A sum of squares for two coupled anharmonic coordinates

(a) A particle in two dimensions has H = −∇² + V with V = 4x⁴ + x²y² + y⁴/2 + xy²/2 − x²/4 + y²/2 (ħ²/2m = 1). E₀ is its lowest energy. Enclose E₀ between a sum of squares and a Gaussian.
(b) As in (a), with V = 4x⁴ + 2x²y² + y⁴/2 + xy²/2 − x²/4 + y²/2.
(c) As in (a), with V = 4x⁴ + 4x²y² + y⁴/2 + xy²/2 − x²/4 + y²/2.

Bounds are rounded outwards (lower ones down, upper ones up). Gaps and percentages come from the rounded numbers as printed.

(a) For any real vector field W, H = ΣAᵢ†Aᵢ + U with Aᵢ = ∂ᵢ + Wᵢ and U = V + div W − |W|². So E₀ ≥ min U.

W = (x, y) has div W = 2 and |W|² = x² + y², so
  U = 4x⁴ + x²y² + y⁴/2 + xy²/2 − 5x²/4 − y²/2 + 2
    = 4(x² + y²/8 − 7/32)² + (7/16)(y² + 4x/7 − 9/28)² + (5/14)(x + 9/40)² + 1117/640
and E₀ ≥ 1117/640 > 1.74.

W = (3x/2, y) has div W = 5/2 and |W|² = 9x²/4 + y², so
  U = 4x⁴ + x²y² + y⁴/2 + xy²/2 − 5x²/2 − y²/2 + 5/2
    = 4(x² + y²/8 − 3/8)² + (7/16)(y² + 4x/7 − 1/7)² + (5/14)(x + 1/10)² + 77/40
and E₀ ≥ 77/40 > 1.92.

W = (3x/2 + 1/20, y) has div W = 5/2 and |W|² = 9x²/4 + y² + 3x/20 + 1/400, so
  U = 4x⁴ + x²y² + y⁴/2 + xy²/2 − 5x²/2 − y²/2 − 3x/20 + 999/400
    = 4(x² + y²/8 − 17/48)² + (7/16)(y² + 4x/7 − 1/6)² + (4/21)(x − 7/40)² + 89/45
and E₀ ≥ 89/45 > 1.97.

W = (y²/6 + 3x/2, 7y/6) has div W = 8/3 and |W|² = y⁴/36 + xy²/2 + 9x²/4 + 49y²/36, so
  U = 4x⁴ + x²y² + 17y⁴/36 − 5x²/2 − 31y²/36 + 8/3
    = 4(x² + y²/8 − 5/16)² + (59/144)(y² − 79/118)² + 17777/8496
and E₀ ≥ 17777/8496 > 2.09.

Upper bound. Let ψ² be Gaussian with variances (α, β) and mean (x₀, 0), so that its kinetic energy is 1/(4α) + 1/(4β). Here ⟨V⟩ = 4x₀⁴ + 24x₀²α + 12α² + x₀²β + αβ + 3β²/2 + x₀β/2 − x₀²/4 − α/4 + β/2. With α = 1/5, β = 2/5 and x₀ = 0, E₀ ≤ (5/4 + 5/8) + (12/25 + 2/25 + 6/25 − 1/20 + 1/5) = 113/40 < 2.83.

So 2.09 ≤ E₀ ≤ 2.83, a gap of 27% of the zero-point energy (2.77). Numerically (uncertified) E₀ ≈ 2.764. On the same scale the lower bounds 1.74, 1.92, 1.97 and 2.09 miss it by 37%, 30%, 29% and 24%, and the upper by 2.4%.

(b) W = (x, y) has div W = 2 and |W|² = x² + y², so
  U = 4x⁴ + 2x²y² + y⁴/2 + xy²/2 − 5x²/4 − y²/2 + 2
    = 4(x² + 3y²/16 − 7/32)² + (23/64)(y² + 16x/23 − 11/46)² + x²y²/2 + (15/46)(x + 11/60)² + 853/480
and E₀ ≥ 853/480 > 1.77.

W = (3x/2, y) has div W = 5/2 and |W|² = 9x²/4 + y², so
  U = 4x⁴ + 2x²y² + y⁴/2 + xy²/2 − 5x²/2 − y²/2 + 5/2
    = 4(x² + 7y²/32 − 5/16)² + (79/256)(y² − 26/79)² + (1/4)(xy + y)² + 164/79
and E₀ ≥ 164/79 > 2.07.

W = (5x/3, 7y/6) has div W = 17/6 and |W|² = 25x²/9 + 49y²/36, so
  U = 4x⁴ + 2x²y² + y⁴/2 + xy²/2 − 109x²/36 − 31y²/36 + 17/6
    = 4(x² + 3y²/16 − 109/288)² + (23/64)(y² − 241/414)² + (1/2)(xy + y/2)² + 787/368
and E₀ ≥ 787/368 > 2.13.

W = (3y²/20 + 9x/5, 6y/5) has div W = 3 and |W|² = 9y⁴/400 + 27xy²/50 + 81x²/25 + 36y²/25, so
  U = 4x⁴ + 2x²y² + 191y⁴/400 − xy²/25 − 349x²/100 − 47y²/50 + 3
    = 4(x² + y²/4 − 7/16)² + (91/400)(y² − 8x/91 − 15/91)² + (3/364)(x − 2/5)² + y²/100 + 3563/1600
and E₀ ≥ 3563/1600 > 2.22.

Upper bound. Here ⟨V⟩ = 4x₀⁴ + 24x₀²α + 12α² + 2x₀²β + 2αβ + 3β²/2 + x₀β/2 − x₀²/4 − α/4 + β/2. With α = 1/5, β = 2/5 and x₀ = 0, E₀ ≤ (5/4 + 5/8) + (12/25 + 4/25 + 6/25 − 1/20 + 1/5) = 581/200 < 2.91.

So 2.22 ≤ E₀ ≤ 2.91, a gap of 24% of the zero-point energy (2.85). Numerically (uncertified) E₀ ≈ 2.844. On the same scale the lower bounds 1.77, 2.07, 2.13 and 2.22 miss it by 38%, 27%, 25% and 22%, and the upper by 2.3%.

(c) W = (x, y) has div W = 2 and |W|² = x² + y², so
  U = 4x⁴ + 4x²y² + y⁴/2 + xy²/2 − 5x²/4 − y²/2 + 2
    = 4(x² + y²/4 − 7/32)² + (1/4)(y² + x − 1/8)² + 2x²y² + (1/4)(x + 1/8)² + 461/256
and E₀ ≥ 461/256 > 1.80.

W = (7x/4, 5y/4) has div W = 3 and |W|² = 49x²/16 + 25y²/16, so
  U = 4x⁴ + 4x²y² + y⁴/2 + xy²/2 − 53x²/16 − 17y²/16 + 3
    = 4(x² + 5y²/16 − 53/128)² + (7/64)(y² − 163/280)² + (3/2)(xy + y/6)² + 7y²/120 + 797/350
and E₀ ≥ 797/350 > 2.27.

Upper bound. Here ⟨V⟩ = 4x₀⁴ + 24x₀²α + 12α² + 4x₀²β + 4αβ + 3β²/2 + x₀β/2 − x₀²/4 − α/4 + β/2. With α = 1/5, β = 2/5 and x₀ = 0, E₀ ≤ (5/4 + 5/8) + (12/25 + 8/25 + 6/25 − 1/20 + 1/5) = 613/200 < 3.07.

So 2.27 ≤ E₀ ≤ 3.07, a gap of 27% of the zero-point energy (2.99). Numerically (uncertified) E₀ ≈ 2.984. On the same scale the lower bounds 1.80 and 2.27 miss it by 40% and 24%, and the upper by 2.9%.